The 4fφ level of NeH¹⁰⁺ at R = 4 bohr

An electron in ℝ³ has H = −½Δ − 10/r_A − 1/r_B in atomic units, with A and B fixed 4 apart. In ξ = (r_A+r_B)/4 and η = (r_B−r_A)/4, 4fφ has axial angular momentum m = 3, no node in ξ and no node in η. We enclose the 4fφ eigenvalue E.

Bounds are rounded outwards (lower ones down, upper ones up). Gaps and percentages come from the printed numbers, unless stated otherwise.

At R = 0 the level is the 4f state of charge 11, at −121/32. At large R, 4fφ becomes A's n = 4 parabolic state with n₁ = 0, n₂ = 0, at −25/8. The multipole series −25/8 − 1/R + 6/(5R³) estimates −3.3563, without proof.

With E = −(1/8)p², 2r_Ar_B(H−E) splits into
X = −∂(ξ²−1)∂ + 9/(ξ²−1) + p²(ξ²−1) − 44ξ on ξ > 1 and Y = −∂(1−η²)∂ + 9/(1−η²) + p²(1−η²) − 36η on |η| < 1.
Let α be X's lowest eigenvalue, and β Y's lowest. Both grow with p, and they cancel at the p of 4fφ. So any p and λ with α ≥ λ ≥ −β prove E ≥ −(1/8)p², and the reverse inequalities prove the reverse.

For a lower bound take p = 5.2 and λ = −15.5, and put ν = 44/2p = 55/13 and x = 10.4(ξ−1). Expand in Laguerre functions, f = x^(3/2) e^(−x/2) Σ cₖLₖ⁽³⁾(x), whose squared norms go as the binomials C(k+3,3). X is the diagonal 20.8(k+2) − ν(ν−1) − 44, plus D†D with D = x d/dx + x/2 − 42/13, minus 46.8/(x+20.8). D†D is a sum of squares that link neighbouring k. The last term is −9/4 plus more squares, since f²x/(x+20.8) is the minimum of (f−d)² + xd²/20.8 over a second series d with coefficients dₖ. Dropping the squares that reach k ≥ 2 can only lower X + 15.5. It leaves a diagonal tail ≥ 38.7 and this form, exact in the proof and rounded here:
−2.819c₀² + 71.93c₁² + (1.731c₀ + 4c₁)² + 2.25(c₀ − d₀)² + 9(c₁ − d₁)² + 0.4327(d₀ − d₁)².
Gaussian elimination, here and below on the exact form, gives the pivots 2.68 (d₀), 0.540 (c₀), 9.12 (d₁), 6.07 (c₁). Each negative one counts an eigenvalue under λ, and with no negative pivot, α ≥ −15.5.

On series Σ (2l+1)uₗPₗ⁽³⁾(η) of associated Legendre functions, Y − 15.5 has the form Σ C(l+3,6)[(2l+1)(l²+l−51.5)uₗ² + 36(l+4)(uₗ−uₗ₊₁)² + 27.04(l+4)(l+5)(uₗ−uₗ₊₂)²/(2l+3)]. Dropping the squares that reach l ≥ 11 leaves a tail ≥ 80.5 and this symmetric 8×8 band matrix:
l | diagonal | to l+1 | to l+2 | pivot
3 | 143.7 | −252 | −168.2 | 144
4 | 1522 | −2016 | −1239 | 1081
5 | 9876 | −9072 | −5242 | 4737
6 | 46834 | −30240 | −16657 | 16409
7 | 176908 | −83160 | −44091 | 57325
8 | 562977 | −199584 | −102570 | 264618
9 | 1.352×10⁶ | −432432 | – | 984126
10 | 2.643×10⁶ | – | – | 2.30×10⁶
With no negative pivot, β ≥ 15.5 and E ≥ −(1/8)(5.2)² ≥ −3.380.

For an upper bound keep every square, but set the coefficients with k ≥ 2 or l ≥ 11 to zero, which can only raise α and β. At p = 5.17, λ = −15.7 and ν = 200/47, X + 15.7 gives
−3.042c₀² + 70.55c₁² + (1.755c₀ + 4c₁)² + 4(0.7553c₁)² + 2.25(c₀ − d₀)² + 9(c₁ − d₁)² + 0.4352(d₀ − d₁)² + 2.176d₁²,
which is about −1.9 at (d₀, c₀, d₁, c₁) = (8, 10, 0, −1), so α < −15.7. Y − 15.7 gives Σ C(l+3,6)[(2l+1)(l²+l−51.7)uₗ² + 36(l+4)(uₗ−uₗ₊₁)² + 26.7289(l+4)(l+5)(uₗ−uₗ₊₂)²/(2l+3)], which is about −50626 at (u₃, u₄, u₅, u₆, u₇, u₈, u₉, u₁₀) = (200, 91, 35, 12, 4, 1, 0, 0). So β < 15.7 and E < −3.341.

Keeping N Laguerre and L Legendre terms, and tuning p, gives these bounds on E. The spreads are the distances between the two bounds on α, and on β, at the true p.
N | L | α spread | β spread | lower | upper | gap/(−E) | time
0 | 0 | – | – | −10.6 | none | – | 6 ms
2 | 2 | 0.01 | 43 | −8.83 | −2.75 | 181% | 9 ms
2 | 4 | 0.01 | 16 | −5.33 | −3.26 | 62% | 9 ms
2 | 6 | 0.01 | 1 | −3.450 | −3.354 | 2.9% | 10 ms
2 | 8 | 0.01 | 0.02 | −3.3607 | −3.3584 | 0.068% | 10 ms
3 | 10 | 3×10⁻⁶ | 0.0001 | −3.3587396 | −3.3587317 | 0.00024% | 10 ms
3 | 12 | 3×10⁻⁶ | 3×10⁻⁷ | −3.35873240 | −3.35873211 | 8.6×10⁻⁶% | 10 ms
The first row, with no squares, solves 8p + 22/p − 484/p² = 70.25. With long cuts but one whole group of squares omitted, the bound is −5.57 without p²(1−η²) (66% too low), −4.57 without 36(1−η) (36% too low), −3.54 without D†D (5.4% too low) and −3.389 without the differences of the dₖ (0.90% too low). The estimate −3.3563 was 0.072% too high.

Uncertified, the eigenfunctions of X and Y for 4fφ have ⟨ξ⟩ = 1.446, ⟨ξ²⟩ = 2.139, ⟨η⟩ = 0.659 and ⟨η²⟩ = 0.463. So ⟨1/r_A⟩ = (1/2)(1.446 + 0.659)/(2.139 − 0.463) = 0.628, ⟨1/r_B⟩ = (1/2)(1.446 − 0.659)/(2.139 − 0.463) = 0.235. Their unrounded values give ⟨−½Δ⟩ = 3.15 and, by the virial theorem, dE/dR = 0.051.

Going through the united atom's n = 4 shell, cuts that reach a gap of 0.01% before rounding give:
level | ξ, η nodes | p | N | L | E
4sσ | 3, 0 | 5.1 | 5 | 10 | [−3.2975, −3.2973]
4pσ | 2, 1 | 5.2 | 4 | 12 | [−3.3333, −3.3331]
4pπ | 2, 0 | 5.1 | 4 | 10 | [−3.3133, −3.3131]
4dσ | 1, 2 | 5.2 | 4 | 13 | [−3.3975, −3.3973]
4dπ | 1, 1 | 5.2 | 4 | 11 | [−3.3597, −3.3595]
4dδ | 1, 0 | 5.2 | 3 | 9 | [−3.3335, −3.3331]
4fσ | 0, 3 | 5.4 | 3 | 13 | [−3.5992, −3.5988]
4fπ | 0, 2 | 5.3 | 3 | 12 | [−3.4557, −3.4554]
4fδ | 0, 1 | 5.2 | 3 | 11 | [−3.3954, −3.3953]
4fφ | 0, 0 | 5.2 | 3 | 9 | [−3.3589, −3.3587]
This proves 4fσ < 4fπ < 4dσ < 4fδ < 4dπ < 4fφ < (4dδ, 4pσ, overlapping) < 4pπ < 4sσ.